Testing nine moments of two boson modes

The a are boson annihilation operators. Does any state have these means?
  (a) ⟨a₁a₂⟩ = −0.7, ⟨a₁²a₂⟩ = 0.4, ⟨a₁†a₁⟩ = 1.9, ⟨a₂†a₂⟩ = 0.3, ⟨a₂†a₁²⟩ = 0.2, ⟨a₂†²a₁⟩ = −0.1, ⟨a₂†a₁a₂⟩ = 0.2, ⟨a₁†a₁a₂²⟩ = 0.4, ⟨a₁†a₂†a₁a₂⟩ = 0.7
  (b) ⟨a₁a₂⟩ = −0.5, ⟨a₁²a₂⟩ = 0.2, ⟨a₁†a₁⟩ = 1.1, ⟨a₂†a₂⟩ = 0.3, ⟨a₂†a₁²⟩ = 0.1, ⟨a₂†²a₁⟩ = −0.2, ⟨a₂†a₁a₂⟩ = 0, ⟨a₁†a₁a₂²⟩ = 0.5, ⟨a₁†a₂†a₁a₂⟩ = 0.2
  (c) ⟨a₁a₂⟩ = 0.08, ⟨a₁²a₂⟩ = −0.2, ⟨a₁†a₁⟩ = 1.18, ⟨a₂†a₂⟩ = 0.3, ⟨a₂†a₁²⟩ = 0, ⟨a₂†²a₁⟩ = 0, ⟨a₂†a₁a₂⟩ = 0.1, ⟨a₁†a₁a₂²⟩ = 0, ⟨a₁†a₂†a₁a₂⟩ = 0.04
  (d) ⟨a₁a₂⟩ = 0.08, ⟨a₁²a₂⟩ = 0, ⟨a₁†a₁⟩ = 0.8, ⟨a₂†a₂⟩ = 0.96, ⟨a₂†a₁²⟩ = 0.32, ⟨a₂†²a₁⟩ = 0, ⟨a₂†a₁a₂⟩ = −0.16, ⟨a₁†a₁a₂²⟩ = 0, ⟨a₁†a₂†a₁a₂⟩ = 0.16

(a) For A = x₁·a₁† + x₂·a₂ + x₃·a₂†a₁ + x₄·a₁a₂ with real x, every state has ⟨A†A⟩ = xᵀMx ≥ 0. Here Mᵢⱼ is the real part of ⟨Oᵢ†Oⱼ⟩, for the operators O in A. The given means are real, so the adjoint of each operator has the same mean:
  M₁₁ = 1 + ⟨a₁†a₁⟩; M₁₂ = ⟨a₁a₂⟩; M₁₃ = ⟨a₂†a₁²⟩; M₁₄ = ⟨a₁²a₂⟩
  M₂₂ = ⟨a₂†a₂⟩; M₂₃ = ⟨a₂†²a₁⟩; M₂₄ = ⟨a₂†a₁a₂⟩
  M₃₃ = ⟨a₁†a₁⟩ + ⟨a₁†a₂†a₁a₂⟩; M₃₄ = ⟨a₁†a₁a₂²⟩
  M₄₄ = ⟨a₁†a₂†a₁a₂⟩
With the given numbers, M = [[2.9, −0.7, 0.2, 0.4], [−0.7, 0.3, −0.1, 0.2], [0.2, −0.1, 2.6, 0.4], [0.4, 0.2, 0.4, 0.7]]. No principal 2 × 2 minor is negative. Completing squares,
  10xᵀMx = (1/3)(−7x₁ + 3x₂ − x₃ + 2x₄)² + (1/51)(26x₁ + 14x₃ + 17x₄)² + (1/6307)(−127x₁ + 371x₃)² − (1167/371)x₁².

The squared forms are independent, so a negative coefficient makes xᵀMx negative for some x, and no state has these means. For example, A = 2a₁† + 6a₂ − 3a₁a₂ + a₂†a₁ demands 4 + 24⟨a₁a₂⟩ + 5⟨a₁†a₁⟩ + 36⟨a₂†a₂⟩ − 36⟨a₂†a₁a₂⟩ + 12⟨a₂†²a₁⟩ − 12⟨a₁²a₂⟩ + 4⟨a₂†a₁²⟩ − 6⟨a₁†a₁a₂²⟩ + 10⟨a₁†a₂†a₁a₂⟩ ≥ 0, but 4 + 24·(−0.7) + 5·1.9 + 36·0.3 − 36·0.2 + 12·(−0.1) − 12·0.4 + 4·0.2 − 6·0.4 + 10·0.7 = −0.3.

(b) With the given numbers, M = [[2.1, −0.5, 0.1, 0.2], [−0.5, 0.3, −0.2, 0], [0.1, −0.2, 1.3, 0.5], [0.2, 0, 0.5, 0.2]]. Completing squares,
  10xᵀMx = (1/2)(2x₁ + 5x₃ + 2x₄)² + (1/2)(−8x₁ − 4x₂ + x₃)² − (1/5)(21x₁ + 5x₂)² + (376/5)x₁².

No state has these means: A = a₁† + 2a₂ − 3a₁a₂ + a₂†a₁ demands 1 + 4⟨a₁a₂⟩ + 2⟨a₁†a₁⟩ + 4⟨a₂†a₂⟩ − 12⟨a₂†a₁a₂⟩ + 4⟨a₂†²a₁⟩ − 6⟨a₁²a₂⟩ + 2⟨a₂†a₁²⟩ − 6⟨a₁†a₁a₂²⟩ + 10⟨a₁†a₂†a₁a₂⟩ ≥ 0, but 1 + 4·(−0.5) + 2·1.1 + 4·0.3 + 4·(−0.2) − 6·0.2 + 2·0.1 − 6·0.5 + 10·0.2 = −0.4.

(c) With the given numbers, M = [[2.18, 0.08, 0, −0.2], [0.08, 0.3, 0, 0.1], [0, 0, 1.22, 0], [−0.2, 0.1, 0, 0.04]]. Completing squares,
  50xᵀMx = 61x₃² + (1/2)(−10x₁ + 5x₂ + 2x₄)² + (1/10)(58x₁ + 5x₂)² − (1387/5)x₁².

No state has these means: A = a₁† − 2a₂ + 6a₁a₂ demands 1 − 4⟨a₁a₂⟩ + ⟨a₁†a₁⟩ + 4⟨a₂†a₂⟩ − 24⟨a₂†a₁a₂⟩ + 12⟨a₁²a₂⟩ + 36⟨a₁†a₂†a₁a₂⟩ ≥ 0, but 1 − 4·0.08 + 1.18 + 4·0.3 − 24·0.1 + 12·(−0.2) + 36·0.04 = −0.3.

(d) With the given numbers, M = [[1.8, 0.08, 0.32, 0], [0.08, 0.96, 0, −0.16], [0.32, 0, 0.96, 0], [0, −0.16, 0, 0.16]]. Completing squares,
  25xᵀMx = 4(−x₂ + x₄)² + (8/3)(x₁ + 3x₃)² + (1/5)(x₁ + 10x₂)² + (632/15)x₁².

No square has a negative coefficient, which proves nothing by itself. But the means are those of (1 − 2a₂† + 2a₁†a₂† − 2a₁†² + 2a₂†²)|0⟩, of squared norm 25.